12 repelling beads joined by 11 springs into a tree

Classical beads a to l move in three dimensions. Each of the springs ab, bc, cd, cl, de, dg, di, dj, dk, ef, gh has the energy r²/2, and each of the 66 pairs of beads adds 1/r², r being their distance. Springs can cross. Enclose the lowest energy E₀.

Bounds are rounded outwards (lower ones down, upper ones up), the best c down, and energies in other dimensions up. Unless stated otherwise, gaps come from the printed bounds.

For any w > 0, 1/r² ≥ m(w) − wr²/2 with m = √(2w), and equality at w = 2/r⁴. Giving each pair a weight w leaves Σ m(w) plus a quadratic form in the positions, with the matrix Ω = L − L(w), where L is the springs' graph Laplacian and L(w) that of the weights. So Ω ⪰ 0 proves E₀ ≥ Σ m(w).

Equal weights. The degrees are 1, 2, 3, 6, 2, 1, 2, 1, 1, 1, 1, 1, and det(λ − L) = λ(λ − 1)²(λ² − 3λ + 1)(λ⁷ − 17λ⁶ + 106λ⁵ − 313λ⁴ + 464λ³ − 335λ² + 109λ − 12). Its lowest nonzero root, 0.2185, must cover the eigenvalue 12w of L(w), so w = 0.0182 (rounded down) and E₀ ≥ 12.59.

Paths. There are 11, 21, 22, 10, 2 pairs at graph distances D = 1, 2, 3, 4, 5. Try w = c/D⁴. By Cauchy–Schwarz a pair's r² is at most D times the sum of r² along a shortest path, so it loads each spring there by c/D³, shared equally among such paths. The loads, divided by c, are
cd: 1 + 7/8 + 13/27 + 9/64 + 2/125 = 2.5131
de dg: 1 + 6/8 + 8/27 + 4/64 + 1/125 = 2.1168
di dj dk: 1 + 5/8 + 4/27 + 1/64 = 1.7888
bc: 1 + 3/8 + 7/27 + 7/64 + 2/125 = 1.7596
cl: 1 + 2/8 + 6/27 + 2/64 = 1.5035
ef gh: 1 + 1/8 + 5/27 + 3/64 + 1/125 = 1.3651
ab: 1 + 1/8 + 2/27 + 5/64 + 2/125 = 1.2932
Loads up to 1 keep Ω ⪰ 0, so c ≈ 0.3979. The unrounded c gives m ≈ 0.8921, 0.2230, 0.0991, 0.0558, 0.0357 and E₀ ≥ 17.30. Testing Ω directly allows c = 0.5506, for 20.35.

Free weights. E is convex in the Gram matrix of the beads, so its minimum in 11 dimensions is easy to find, and its unrounded distances give the best w, here rounded down.
pairs | D | r | w | m | r in 3D
ab | 1 | 1.269 | 0.77 | 1.2410 | 1.27
bc | 1 | 1.428 | 0.481 | 0.9808 | 1.44
cd | 1 | 1.715 | 0.231 | 0.6797 | 1.76
cl | 1 | 1.338 | 0.623 | 1.1162 | 1.34
de dg | 1 | 1.563 | 0.335 | 0.8185 | 1.57–1.61
di dj dk | 1 | 1.437 | 0.468 | 0.9675 | 1.43–1.44
ef gh | 1 | 1.290 | 0.721 | 1.2008 | 1.29
ac | 2 | 2.696 | 0.0378 | 0.2750 | 2.70
bd | 2 | 2.947 | 0.0265 | 0.2302 | 3.01
bl | 2 | 2.072 | 0.108 | 0.4648 | 2.02
ce cg | 2 | 2.690 | 0.0382 | 0.2764 | 2.54–3.35
ci cj ck | 2 | 2.454 | 0.0551 | 0.3320 | 2.21–2.35
df dh | 2 | 2.852 | 0.0302 | 0.2458 | 2.87–2.90
dl | 2 | 2.699 | 0.0376 | 0.2742 | 2.77
eg | 2 | 2.443 | 0.0561 | 0.3350 | 2.28
ei ej ek gi gj gk | 2 | 2.280 | 0.0739 | 0.3844 | 2.02–3.01
ij ik jk | 2 | 2.185 | 0.0877 | 0.4188 | 2.02–2.85
ad | 3 | 4.171 | 0.0066 | 0.1149 | 4.24
al | 3 | 3.115 | 0.0212 | 0.2059 | 3.04
be bg | 3 | 3.790 | 0.00969 | 0.1392 | 3.71–4.53
bi bj bk | 3 | 3.500 | 0.0133 | 0.1631 | 3.00–3.77
cf ch | 3 | 3.824 | 0.00935 | 0.1367 | 3.61–4.64
eh fg | 3 | 3.545 | 0.0126 | 0.1587 | 3.30–3.36
el gl | 3 | 3.491 | 0.0134 | 0.1637 | 3.24–4.31
fi fj fk hi hj hk | 3 | 3.375 | 0.0154 | 0.1755 | 3.06–4.30
il jl kl | 3 | 3.309 | 0.0166 | 0.1822 | 2.71–3.61
ae ag | 4 | 4.936 | 0.00337 | 0.0821 | 4.89–5.70
ai aj ak | 4 | 4.628 | 0.00436 | 0.0934 | 4.01–5.03
bf bh | 4 | 4.795 | 0.00378 | 0.0869 | 4.65–5.78
fh | 4 | 4.463 | 0.00504 | 0.1004 | 4.14
fl hl | 4 | 4.488 | 0.00492 | 0.0992 | 4.09–5.57
af ah | 5 | 5.844 | 0.00171 | 0.0585 | 5.73–6.92
Ω has the diagonal 0.141, 0.548, 1.367, 3.564, 0.589, 0.165, 0.589, 0.165, 0.089, 0.089, 0.089, 0.124, and exact elimination finds only the positive pivots 0.141, 0.173, 0.147, 0.474, 0.340, 0.001, 0.08, 0.0005, 0.0007, 0.0006, 0.0005. So E₀ ≥ 22.78. Weights of 14 digits (0.01 s) give 22.79, and with the best of 150 descents in 3D,
22.79 ≤ E₀ ≤ 23.14.

Relative to the upper bound, the gap is 46% with equal weights, 25% with paths, 12% with the best c and 1.5% with free weights. The relaxed optimum spans 6 dimensions (numerically), with Σx² = 32.9, 12.9, 5.05, 3.59, 2.39, 2.39 along its principal axes. The trial has Σx² = 42.2, 13.0, 7.18. Of the gap, from unrounded values, 0.2% is the quadratic form Ω, and the tangents lose 99.8%, led by the rows of ei (27.1%), ij (20.2%) and fi (8.7%). The best energies found in 1D (41.99) and in 2D (24.22) obey the same bound.